A ring of 24 squares around 1/2 of a flux quantum

A B C D · · ·
E ○ F G H I ·
J ○ ○ ○ K L ·
M N ○ O P Q R
S T U V W X ·

A flux f = 1/2 threads the hole ○, and the lettered unit squares are field-free, with Neumann walls. Bound the lowest eigenvalue λ₁ of the continuum magnetic Laplacian.

Bounds, including those on the difference between two levels, are rounded outwards (lower ones down, upper ones up). Gaps and that difference come from the printed bounds.

For an upper bound, let ψ have constant modulus, and let its phase change only across the strips from the hole to the outside: B, E, J and U of length 1; CF, DG, KL, MN, NT and OV of length 2; FGHI and OPQR of length 4. They cross at right angles in F, G, N and O, and add like resistors, to Σ1/length = 15/2, so λ₁ ≤ π²/(24×15/2) ≤ 0.0549.

From below, split ψ into its means on the squares and a remainder, which costs at least π². That gives 1/λ₁ ≤ 1/a + 1/π², where a is the lowest level of the squares' graph Laplacian, with the phase π on TU. Less 0.0248, that matrix has these Gaussian pivots:

square | neighbours | diagonal | pivot
A | B E | 1.9752 | 1.975
B | A C | 1.9752 | 1.469
C | B D F | 2.9752 | 2.294
D | C G | 1.9752 | 1.539
E | A J | 1.9752 | 1.228
F | C G | 1.9752 | 1.386
G | D F H | 2.9752 | 1.101
H | G I K | 2.9752 | 2.067
I | H L | 1.9752 | 1.491
J | E M | 1.9752 | 1.069
K | H L P | 2.9752 | 2.318
L | I K Q | 2.9752 | 1.535
M | J N S | 2.9752 | 2.022
N | M T | 1.9752 | 1.481
O | P V | 1.9752 | 1.975
P | K O Q W | 3.9752 | 2.815
Q | L P R X | 3.9752 | 2.642
R | Q | 0.9752 | 0.597
S | M T | 1.9752 | 1.309
T | N S U | 2.9752 | 0.931
U | T V | 1.9752 | 0.901
V | O U W | 2.9752 | 1.321
W | P V X | 2.9752 | 1.419
X | Q W | 1.9752 | 0.0013

All 24 are positive, so a > 0.0248 and λ₁ ≥ 0.0247. On Crouzeix–Raviart triangles of diameter h:

h | edges | Liu's bound | linear Ritz | gap/Ritz | time
1 | 162 | 0.0272 | 0.0330 | 18% | 30 ms
1/2 | 612 | 0.0285 | 0.0309 | 7.8% | 60 ms
1/4 | 2376 | 0.02918 | 0.03008 | 3.0% | 80 ms
1/8 | 9360 | 0.02943 | 0.02980 | 1.2% | 0.5 s

Given Liu's bound on a higher level, Lehmann–Goerisch with quartic elements encloses two.

f | graph bound | given | λ₁ | λ₂ | strips' bound
1/12 | 0.000938 | λ₃ ≥ 0.197 | 0.001128 to 0.001129 | 0.1359 to 0.1360 | π²/6480 ≤ 0.00153
1/6 | 0.00372 | λ₃ ≥ 0.218 | 0.004481 to 0.004482 | 0.1169 to 0.1170 | π²/1620 ≤ 0.00610
1/4 | 0.00828 | λ₃ ≥ 0.24 | 0.009944 to 0.009946 | 0.09772 to 0.09773 | π²/720 ≤ 0.0138
1/3 | 0.0142 | λ₃ ≥ 0.261 | 0.01719 to 0.01720 | 0.08018 to 0.08019 | π²/405 ≤ 0.0244
5/12 | 0.0209 | λ₃ ≥ 0.275 | 0.02515 to 0.02516 | 0.06592 to 0.06593 | 5π²/1296 ≤ 0.0381
1/2 | 0.0247 | λ₃ ≥ 0.281 | 0.02960 to 0.02961 | 0.05935 to 0.05936 | π²/180 ≤ 0.0549

At f = 1/2 they avoid crossing by 0.0297 to 0.0298, and the lower quartic state has these probabilities, in percent and uncertified:

0.5 1.4 3.0 4.0   ·   ·   ·
0.1   ○ 3.6 4.5 5.8 6.5   ·
0.3   ○   ○   ○ 6.4 6.8   ·
1.2 1.7   ○ 6.1 6.6 7.0 7.3
1.8 2.4 3.9 5.6 6.5 7.0   ·